Certified correlations of the spin-1 Heisenberg diamond chain with bonds between its nodes

Each cell n ∈ ℤ has spins aₙ, bₙ and cₙ of length 1 (ħ = 1), and

H = Σₙ [aₙ·bₙ + aₙ·cₙ + bₙ·aₙ₊₁ + cₙ·aₙ₊₁ − bₙ·cₙ + 0.5 aₙ·aₙ₊₁].

Bound the mean of O = aₙ·bₙ₊₁, averaged over n, in every ground state, and then other correlations.

Bounds are rounded outwards (lower ones down, upper ones up). Widths come from the printed bounds.

The spectrum of O runs from −2 to 1. A matrix-product state of bond dimension χ = 48 has energy at most U = −5.4902 per cell. A ground state of H is a trial state for H + tΣₙO, so if that operator's energy is at least L(t), then t⟨O⟩ ≥ L(t) − U.

For t = 0.25, that operator is the sum of the translates of

K = 0.1 a₁·b₁ + 0.9 a₂·b₂ + 0.1 a₁·c₁ + 0.9 a₂·c₂ + b₁·a₂ + c₁·a₂ + 0.5 b₁·c₁ − 1.5 b₂·c₂ + 0.5 a₁·a₂ + 0.25 a₁·b₂.

The lowest sectors of K begin at −5.825 for total spin 2, −5.826 for 3 and −5.755 for 4. So ⟨O⟩ ≥ (−5.826 + 5.4902)/0.25 ≥ −1.344.

For t = −0.25, take

K = 0.37 a₁·b₁ + 0.63 a₂·b₂ + 0.37 a₁·c₁ + 0.63 a₂·c₂ + b₁·a₂ + c₁·a₂ + 0.525 b₁·c₁ − 1.525 b₂·c₂ + 0.5 a₁·a₂ − 0.25 a₁·b₂.

The lowest sectors of K begin at −5.442 for total spin 2, −5.4432 for 3 and −5.095 for 4. So ⟨O⟩ ≤ (−5.444 + 5.4902)/(−0.25) ≤ −0.184.

Averaged over translations, any state's density matrix on the consecutive sites a₁, b₁, c₁, a₂, b₂, c₂, a₃ (written a₁…a₃) has equal marginals on its first and last four spins. Minimizing the energy over all such matrices, at round values of t picked with hindsight from the optimization below, gives:

t | L(t) | ⟨O⟩
−0.5 | −5.376 | ≤ −0.228
−0.2 | −5.3918 | ≤ −0.492
−0.1 | −5.4478 | ≤ −0.424
0.1 | −5.6357 | ≥ −1.455
0.2 | −5.7567 | ≥ −1.333
0.5 | −6.161 | ≥ −1.342

With t optimized for each side, and shown rounded, the interval closes as follows. Each row rests on separate certificates, which are not printed. Widths are fractions of the operator's spectral range.

best cluster tried of each length, by L(0) | L(0) | best t (lower, upper) | ⟨O⟩ | width | time
a₁…b₂ | −6.023 | 1.91, −0.874 | −1.707 to 0.547 | 75% | 0.1 s
a₁…c₂ | −5.551 | 0.24, −0.2156 | −1.337 to −0.242 | 37% | 0.4 s
a₁…a₃ | −5.530 | 0.268, −0.174 | −1.329 to −0.496 | 28% | 2 s

Without any U, a₁…a₃ allows −2 to 1; with U = −4.49999 (χ = 1), −1.784 to 0.974; with U = −5.144 (χ = 2), −1.615 to 0.443; with U = −5.471 (χ = 4), −1.379 to −0.397.

The same method bounds other means. The last two columns, from the density matrix that gives L(0) and from the trial state, are uncertified.

operator | spectral range | proved on a₁…a₃ | width | at L(0) | trial state
aₙ·bₙ | 3 | −1.387 to −1.072 | 11% | −1.241 | −1.219
bₙ·cₙ | 3 | 0.980 to 1 | 0.67% | 1.000 | 1.000
aₙ·aₙ₊₁ | 3 | 0.694 to 1 | 10% | 0.871 | 0.769
(aₙ·bₙ)² | 3 | 2.033 to 2.516 | 16% | 2.275 | 2.240
(bₙ·cₙ)² | 3 | 1 to 1.019 | 0.63% | 1.000 | 1.000
cₙ·bₙ₊₁ | 3 | 0.823 to 1 | 5.9% | 0.969 | 0.881
aₙ·bₙ₊₁ | 3 | −1.329 to −0.496 | 28% | −0.961 | −0.682

These averages over n have consequences. The spins aₙ and bₙ are entangled for at least some n, as −1.072 < −1, the limit for separable states. The term 0.5 aₙ·aₙ₊₁ has a positive mean energy, at least 0.347.